Gap of an XYZ ferromagnet at its factorizing field on the cubic lattice

Spins ½ sit on the cubic lattice (each site has 6 neighbours). H sums a term h over the bonds: P + 2Q, where P projects on 2|↑↑⟩ − 3|↓↓⟩ and Q on the singlet. Bound the least nonzero level Δ in the limit of large tori.

All bounds are rounded outwards (lower ones down, upper ones up). The percentage width comes from the printed bounds.

In Pauli matrices, h = 3/4 − (19/26)XX′ − (7/26)YY′ − (1/4)ZZ′ − (5/52)(Z + Z′). The two uniform products of |↑⟩ ± (√6/3)|↓⟩ have zero energy, and overlap by 1/5 per site.

Upper bounds. Call one ground state's spin 0 and the orthogonal spin 1. Then h gives 01 the energy 19/13 and 11 the energy 1/13, with amplitude −7/13 for 01 ↔ 10 and −√6/13 for 01 ↔ 11. Waves of a few flips become orthogonal to both ground states on large tori. One flip spread evenly over all sites costs 6 × 12/13 = 72/13. The normalized uniform waves of one flip and two on bonds have the matrix [[72/13,−6√2/13], [−6√2/13,191/13]], whose lowest level gives Δ ≤ 5.50. Bloch waves of all configurations within 1, 2 moves of one flip (4, 28 per cell, 0.05 s) give 5.50, 5.49, and 99.3% of the best one's weight is on single flips. Allowing up to 4 moves gains nothing in the first 3 digits.

Lower bounds come from H² ≥ γH. In H², products of disjoint bonds are ≥ 0, and adjacent ones obey {h,h′} ≥ −c(h + h′), with c set by the worse parity sector of three spins:
on ↓↑↑, ↑↓↑, ↑↑↓, ↓↓↓: h + h′ = [[17,−13,0,−6], [−13,26,−13,0], [0,−13,17,−6], [−6,0,−6,18]]/13, {h,h′} = [[104,−221,205,−132], [−221,338,−221,156], [205,−221,104,−132], [−132,156,−132,162]]/169, c = 101/221
Also h ≤ h² ≤ 2h. So each bond is left with γ = 1 − 10 × 101/221 ≈ −3.6, which proves nothing.

Knabe's argument squares the star of bonds at each site, which counts each adjacent pair once and each h² twice. The star of 6 has gap ≥ 1.21. Then each bond is left with γ = 1.21 + 1.21 − 2, and Δ ≥ 0.42.
The squares of bonds have gap ≥ 1.564 (a root of 169x³ − 1859x² + 5696x − 5008). Square each instead, correct the count of h², and pay c for the adjacent pairs left over. Then each bond is left with γ = 4 × 1.564 − 6 − 2 × 101/221 ≈ −0.66, which proves nothing.

A semidefinite program instead splits H² − γH, sharing out its nearby products and each P and Q among clusters so that every cluster's operator is ≥ 0:
clusters added | shapes so far | unknown weights | Δ ≥ | seconds
three connected sites | 2 | 4 | fails (≈ −2.8) | 0.01
a site with its neighbours and all their mutual bonds | 3 | 8 | 1.15 | 0.1
loops of 4 sites | 4 | 12 | 3.13 | 0.1
all connected sets of 4 | 10 | 48 | 3.33 | 0.2
all connected sets of 5 | 33 | 297 | 4.74 | 0.9
two loops with a common bond, up to 7 sites | 35 | 325 | 5.31 | 1
Without the products of disjoint bonds, the last row would give 1.15.

So 5.31 ≤ Δ ≤ 5.49, a width of 3.3% of the upper bound.